Effective mass along ∇x from the ground state's density, in a body-centred tetragonal lattice with space group I4cm

In the infinite continuum, H = −∇² + (∇²√ρ)/√ρ has ground state √ρ, where

ρ = 1 − 0.5 C₁ − 0.25 C₂
C₁ = sin 2z
C₂ = sin 2x sin y sin z − sin x sin 2y sin z

The coordinates are the phases of the reciprocal basis vectors, in which ∇² = ∂x² + ∂y² + 1.5∂z². For small k along ∇x the lowest band is φ|k|². Bound φ = m/m*, which is also a mean-field condensate's superfluid fraction at this density.

Bounds are rounded outwards (lower ones down, upper ones up). Percentages come from the printed numbers.

For periodic u, the state √ρ exp(iκ(x + u)) has energy κ²J, where J = ⟨ρ|∇(x + u)|²⟩ is a mean over the cell. The best u is exact to order κ², so φ = min J. Subdividing the cell proves 0.21 ≤ ρ ≤ 1.79, so φ ≥ 0.21. By Cauchy–Schwarz, any conserved current also gives a lower bound. A uniform one gives φ ≥ 1/⟨1/ρ⟩ ≥ 0.83, and straight streamlines (Leggett) the mean of each line's harmonic mean, φ ≥ 0.97. At fixed x, ρ averages to 1, so no u(x) improves on φ ≤ 1.

Any u has a residual r = ∇·ρ∇(x + u), and correcting it would lower J by exactly ⟨r (−∇·ρ∇)⁻¹ r⟩. Replacing ρ there by its extremes puts the minimum between J − R/0.21 and J − R/1.79, where R = ⟨r (−∇²)⁻¹ r⟩. These 22 waves are needed, with −∇²f = tf:

wave | t | mean square
f₁ = cos 2x sin y sin z | 6.5 | 1/8
f₂ = cos x sin 2y sin z | 6.5 | 1/8
f₃ = sin x cos y | 2 | 1/4
f₄ = sin 2x | 4 | 1/2
f₅ = cos 2x sin y cos z | 6.5 | 1/8
f₆ = cos x sin 2y cos z | 6.5 | 1/8
f₇ = sin x cos y cos 2z | 8 | 1/8
f₈ = sin 3x cos y | 10 | 1/4
f₉ = sin 2x cos 2z | 10 | 1/4
f₁₀ = sin x cos 3y | 10 | 1/4
f₁₁ = sin 4x | 16 | 1/2
f₁₂ = sin 3x cos y cos 2z | 16 | 1/8
f₁₃ = sin x cos 3y cos 2z | 16 | 1/8
f₁₄ = sin 3x cos 3y | 18 | 1/4
f₁₅ = cos 2x sin y cos 3z | 18.5 | 1/8
f₁₆ = cos x sin 2y cos 3z | 18.5 | 1/8
f₁₇ = sin 4x cos 2y | 20 | 1/4
f₁₈ = sin 2x cos 4y | 20 | 1/4
f₁₉ = sin 4x cos 2z | 22 | 1/4
f₂₀ = sin 3x cos 3y cos 2z | 24 | 1/8
f₂₁ = sin 4x cos 2y cos 2z | 26 | 1/8
f₂₂ = sin 2x cos 4y cos 2z | 26 | 1/8

∇x·∇C₁ = 0 and ∇x·∇C₂ = 2 f₁ − f₂. So u = 0 has r = −0.5 f₁ + 0.25 f₂ and R = 0.5²×(1/8)/6.5 + 0.25²×(1/8)/6.5 ≈ 0.006010, giving 0.9713 ≤ φ ≤ 0.9967. Next vary u in f₁ and f₂.

−∇·(C₁∇f₁) = (7/4) f₅ − (19/4) f₁₅
−∇·(C₂∇f₁) = (1/8) f₃ − (1/2) f₇ − (5/8) f₈ − (5/8) f₁₀ + f₁₁ + f₁₂ + f₁₃ + (9/8) f₁₄ − (5/4) f₁₇ − (11/8) f₁₉ − (3/2) f₂₀ + (13/8) f₂₁
−∇·(C₁∇f₂) = (7/4) f₆ − (19/4) f₁₆
−∇·(C₂∇f₂) = (1/8) f₃ − (1/4) f₄ − (1/2) f₇ + (5/8) f₈ + (5/8) f₉ − (5/8) f₁₀ − f₁₂ + f₁₃ − (9/8) f₁₄ + (5/4) f₁₈ + (3/2) f₂₀ − (13/8) f₂₂

With coefficients c₁ and c₂, J = 1 + 0.125 c₁ − 0.0625 c₂ + 0.8125 c₁² + 0.8125 c₂². Near its minimum, u = −0.077 f₁ + 0.038 f₂ has J ≈ 0.99399 and
r = 0.0005 f₁ + 0.003 f₂ − 0.00121875 f₃ − 0.002375 f₄ − 0.067375 f₅ + 0.03325 f₆ + 0.004875 f₇ + 0.01796875 f₈ + 0.0059375 f₉ + 0.00609375 f₁₀ − 0.01925 f₁₁ − 0.02875 f₁₂ − 0.00975 f₁₃ − 0.03234375 f₁₄ + 0.182875 f₁₅ − 0.09025 f₁₆ + 0.0240625 f₁₇ + 0.011875 f₁₈ + 0.02646875 f₁₉ + 0.043125 f₂₀ − 0.03128125 f₂₁ − 0.0154375 f₂₂.
Then R ≈ 0.000467 (its largest parts being 48% from f₁₅, 19% from f₅ and 12% from f₁₆), so 0.9917 ≤ φ ≤ 0.9938. The best u has the symmetry of ∇x·∇ρ, and all such waves up to a cutoff give:

symmetrized waves in u | J ≤ | φ ≥ | φ ≤ | width/(1 − φ) | time
8 with t ≤ 6.5 | 0.9939 | 0.9920 | 0.9937 | 26% | 0.9 ms
19 with t ≤ 14 | 0.9939 | 0.9921 | 0.9937 | 24% | 0.9 ms
43 with t ≤ 22 | 0.99349 | 0.99322 | 0.99346 | 3.6% | 1 ms
103 with t ≤ 38.5 | 0.99346 | 0.99330 | 0.99344 | 2.1% | 3 ms
227 with t ≤ 64 | 0.993418 | 0.993401 | 0.993416 | 0.23% | 4 ms
484 with t ≤ 106 | 0.9934131 | 0.9934111 | 0.9934128 | 0.026% | 14 ms

So 1.0066308 ≤ m*/m ≤ 1.0066327. Second order in ρ − 1 gives 1 − 0.006010, which is provably too high, by about 8.8% of 1 − φ. Along ∇z, φ lies in [0.85973, 0.85975], so that direction is heavier.

Changing the modulation gives:

ρ | second order | certified φ
1 − 0.25 C₁ − 0.125 C₂ | 0.99850 | [0.99846, 0.99847]
1 − 0.25 C₂ | 0.99399 | [0.99390, 0.99391]
1 − 0.5 C₁ | 1 | 1